Saturation field of competing exchange on a 1/4-depleted square lattice, J = (0.4, −1, 1, 1)

Spins 1/2 sit on an infinite square lattice with 1/4 of its sites removed. Its 2D cell has six sites (A1 to A4, B1, B2), and A3(0,−1) is A3 shifted by (0,−1) cells. Each cell's nine bonds form four symmetry classes:
class 1, J₁ = 0.4: A1–A3(0,−1), A2–A4(−1,0) (making dimers)
class 2, J₂ = −1: A1–A2, A3–A4 (making dimers)
class 3, J₃ = 1: B1–B2 (making dimers)
class 4, J₄ = 1: A1–B2, A2–B1, A3–B1, A4–B2 (making three-site paths)
H = Σ J Sᵢ·Sⱼ − h Σ Sᶻᵢ counts each bond once, with ħ = 1. Bound h*, the least h at which the fully polarized state is a ground state.

Bounds are rounded outwards (lower ones down, upper ones up). Gaps come from the printed bounds.

Let p₁, p₂, p₃, p₄ average the singlet projector Π = 1/4 − S·S by class, and n average ν = 1/2 − Sᶻ. A cell's energy exceeds the polarized state's by −0.8 p₁ + 2p₂ − p₃ − 4p₄ + 6hn. Since 0 ≤ Πᵢⱼ ≤ νᵢ + νⱼ, and the antiferromagnetic couplings sum to 1.4 at A1 and 3 at B1, h* ≤ 3.

Give a magnon, or one flipped spin, the amplitudes u = 1, −1, −1, 1, 5, −5 on A1, A2, A3, A4, B1, B2 in every cell. A bond's Π is then (Δu)²/2, and by class Σ(Δu)² is 2 × 2² = 8, 2 × 2² = 8, 100 and 4 × 6² = 144. So h* ≥ (0.4 × 8 − 8 + 100 + 144)/(2 × 54) = 299/135 > 2.214.

This optimized state lies below the polarized one for h under its entry, by interval arithmetic.
state | h* ≥
one magnon, with Bloch phases (0°, 0°) per cell | 2.215
A search for compact bound states of two, three or four magnons found none that beats one magnon.

Spread the coefficients of −0.8 p₁ + 2p₂ − p₃ − 4p₄ + 6hn over a cluster to make an operator W, perhaps with added terms whose weights cancel over equivalent places. If W ≥ 0, then summing its symmetry copies shows that no state lies below the polarized one, so h* ≤ h. Here is one of 12 clusters tried with tuned weights, the best trade-off of bound and simplicity in its size range:
I, a square with two of its four neighbours: A1, A2, B1, B2, A3(0,−1), A4(−1,0)
The table has the best h at which a search by Newton's method certified each, to 0.001, with the number of free weights in brackets.
cluster | sites | equal weights | tuned weights | added pair terms | added three-site terms | gap relative to 2.215 | seconds
I | 6 | 2.323 | 2.216 (1) | none free | none free | 0.045% | 0.7

At h = 2.22, number the sites of I from 1 to 6 and share out these weights evenly:
Π, class 1, total −0.8: −0.8 over 1–5, 2–6
Π, class 2, total 2: 2 over 1–2
Π, class 3, total −1: −1 over 3–4
Π, class 4, total −4: −4 over 1–4, 2–3
ν, A sites, total 8.88: 8.08 over 1, 2; 0.8 over 5, 6
ν, B sites, total 4.44: 4.44 over 3, 4
With 1 to 6 flipped spins, W's lowest levels are 0.0041, 0.20, 0.41, 2.1, 7.7, 13. Interval Cholesky factorization proves W ≥ 0.0040 outside the polarized state, where it vanishes, so h* ≤ 2.22. The table's 2.216 comes from a separate certificate at that h, with the weights tuned to seven decimals.

The best upper bound is the table's entry for I with tuned weights, whose certificate isn't printed. So 2.215 ≤ h* ≤ 2.216. The two sides are only 0.001 apart.